The ground-state spin of Fe₆Cr₃ as a 9-site fragment of the triangular lattice

Sites 1, 3, 4, 6, 7, 9 are Fe³⁺ (s = 5/2); sites 2, 5, 8 are Cr³⁺ (s = 3/2). H = Σ J Sᵢ·Sⱼ over 10 bonds (model values, cm⁻¹):
J = 20 on 1–2, 2–3, 2–4, 3–4, 4–5, 5–7, 6–7, 6–8, 7–8, 8–9
Without diagonalizing, which total spin from 1/2 to 39/2 has the least energy E(S)? M is the total Sᶻ.

Bounds are rounded outwards (lower ones down, upper ones up). Differences and the percentage come from the printed bounds.

Lieb–Mattis fails on the loop 2–3–4–2, with its 3 antiferromagnetic bonds. A best collinear state turns 2, 3, 5, 6, 8 down and frustrates 2–3, 6–8, for an energy −850 + 2×150 = −550 and |M| = 1/2. Others tie with it at |M| = 3/2 and 7/2.

S(A) sums the spins on the sites A, and a ⊗ b → c gives the sizes of two spins and of their sum. In a coupled state Sᵢ acts as gᵢS(A) (projection theorem), with g = 1 at first. Joining A to B adds the energy K times the product S(A)·S(B), where K = Σ J gᵢgⱼ over the bonds between them:
  Align S(5,6) to 4: g = 3/8 for s = 3/2 and 5/8 for s = 5/2.
  S(5,6) with S₇, 4 ⊗ 5/2 → 3/2: product (3.75 − 20 − 8.75)/2 = −12.5, K = 20×(3/8) + 20×(5/8) = 20, energy −250; g scales by (20 − 12.5)/3.75 = 2 and −1.
  S₁ with S₂, 5/2 ⊗ 3/2 → 1: product (2 − 8.75 − 3.75)/2 = −5.25, K = 20, energy −105; g scales by (8.75 − 5.25)/2 = 7/4 and −3/4.
  S₃ with S(5,6,7), 5/2 ⊗ 3/2 → 4: product (20 − 8.75 − 3.75)/2 = 3.75, K = 0, energy 0; g scales by (8.75 + 3.75)/20 = 5/8 and 3/8.
  S₈ with S₉, 3/2 ⊗ 5/2 → 1: product (2 − 3.75 − 8.75)/2 = −5.25, K = 20, energy −105; g scales by (3.75 − 5.25)/2 = −3/4 and 7/4.
  S(3,5,6,7) with S₄, 4 ⊗ 5/2 → 3/2: product (3.75 − 20 − 8.75)/2 = −12.5, K = 20×(5/8) + 20×(9/32) = 18.125, energy −226.5625; g scales by (20 − 12.5)/3.75 = 2 and −1.
  S(3…7) with S(8,9), 3/2 ⊗ 1 → 5/2: product (8.75 − 3.75 − 2)/2 = 1.5, K = 20×(−3/4)×(15/16) + 20×(−3/4)×(−3/4) = −2.8125, energy −135/32; g scales by (3.75 + 1.5)/8.75 = 3/5 and 2/5.
  S(1,2) with S(3…9), 1 ⊗ 5/2 → 7/2: product (15.75 − 2 − 8.75)/2 = 2.5, K = 20×(−3/4)×(3/4) + 20×(−3/4)×(−3/5) = −2.25, energy −5.625.
So min E ≤ −250 − 2×105 − 226.5625 − 135/32 − 5.625 = −22285/32, with S = 7/2. A matrix-product state certifies E(1/2) ≤ −732.94. Any sector with a lower bound above that is out.

Split H − 80M into solvable pieces, whose minima add up to a lower bound. M′ is a piece's own M:
  12 S₁·S₂ − 22M′ is least at 5/2 ⊗ 3/2 → 1: 12×(−5.25) − 22×1 = −85; likewise S₈·S₉
  11 S₄·S₅ − 22M′ is least at 5/2 ⊗ 3/2 → 1: 11×(−5.25) − 22×1 = −79.75; likewise S₅·S₇
  4 S₂·S(1,3) − 18M′ is least at 3/2 ⊗ 5 → 7/2: 4×(−9) − 18×(7/2) = −99; likewise S₈·S(6,9)
  4 S₂·S(1,4) is least at 3/2 ⊗ 5 → 7/2: 4×(−9) = −36; likewise S₈·S(7,9)
  4 S₄·S(3,5) − 18M′ is least at 5/2 ⊗ 4 → 7/2: 4×(−6.5) − 18×(7/2) = −89; likewise S₇·S(5,6)
  5 S₅·S(4,7) is least at 3/2 ⊗ 5 → 7/2: 5×(−9) = −45
  8 S(2,3,4)² − 40M′ is least at spin 3/2: 8×3.75 − 40×(3/2) = −30; likewise S(6,7,8)²
Bonds in several pieces get their full J: 12 + 2×4 = 20 on 1–2; 16 + 4 = 20 on 2–3, 2–4, 3–4; 11 + 5 + 4 = 20 on 4–5 (and bonds equivalent by symmetry). The pieces' fields total 22 + 18 = 40 on 1, 9; 40 + 22 + 18 = 80 on 2, 4, 7, 8; 40 + 2×18 = 76 on 3, 6; 2×22 + 2×18 = 80 on 5. The field missing on single spins costs at most 2×40×(5/2) + 2×4×(5/2) = 220. Subtract the squares' s(s+1) terms, 340. The sum is −2×85 − 2×79.75 − 2×99 − 2×36 − 2×89 − 45 − 2×30 − 220 − 340 = −1442.5, so at M = S, E(S) ≥ −1442.5 + 80S. That reaches −732.94 at S ≈ 8.87, and excludes S ≥ 19/2.

A moment bound minimizes ⟨H⟩ requiring only ⟨O†O⟩ ≥ 0 for spin polynomials O of a given degree (at degree 3, scalars and vectors on connected sites), and that S² acts as S(S+1) in the moments used. Optimality adds two facts about a sector's lowest state: ⟨[H, Sᵢ·Sⱼ×Sₖ]⟩ = 0, and ⟨[O, [H, O]]⟩ ≥ 0 for O = Σ c Sᵢ·Sⱼ. Certified bounds on E(S) (costs are for S = 1/2), with a dash where one wasn't run:
S | multiplets | degree 1 (20 moments, <0.1 s) ≥ | degree 2 (366, 0.2 s) ≥ | + optimality (366, 0.3 s) ≥ | + degree 3 (904, 0.8 s) ≥ | trial ≤
1/2 | 10,720 | −883.26 | −742.85 | −741.19 | −736.33 | −732.94
3/2 | 20,156 | −883.26 | −744.15 | −742.45 | −737.32 | −732.76
5/2 | 27,264 | −883.26 | −744.67 | −742.83 | −737.61 | −732.17
7/2 | 31,425 | −883.26 | −744.43 | −742.62 | −737.49 | −731.97
9/2 | 32,520 | −883.26 | −741.61 | −740.14 | −735.09 | −731.62
11/2 | 30,900 | −882.44 | −730.20 | – | – | –
13/2 | 27,256 | −872.18 | −707.08 | – | – | –
15/2 | 22,439 | −849.37 | −671.57 | – | – | –
17/2 | 17,280 | −813.53 | −623.36 | – | – | –
The spins not listed are already excluded.

Degree 1 removes none; degree 2 removes S = 11/2 to 17/2; optimality removes none; degree 3 removes none. E(1/2) is enclosed to 3.39 cm⁻¹ (0.46% of 732.94). The bounds don't decide among S = 1/2 to 9/2. The trial energy for S = 3/2 is 0.18 cm⁻¹ above that for 1/2, and E(3/2) is enclosed to 4.56.

Uncertified, symmetrized ⟨Sᵢ·Sⱼ⟩ at S = 1/2 in the last relaxation (trial state in brackets), for one bond of each symmetry class: −4.88 (−4.90) on 1–2, −1.57 (−1.51) on 2–3, −0.66 (−0.56) on 2–4, −7.01 (−7.07) on 3–4, −4.29 (−4.28) on 4–5.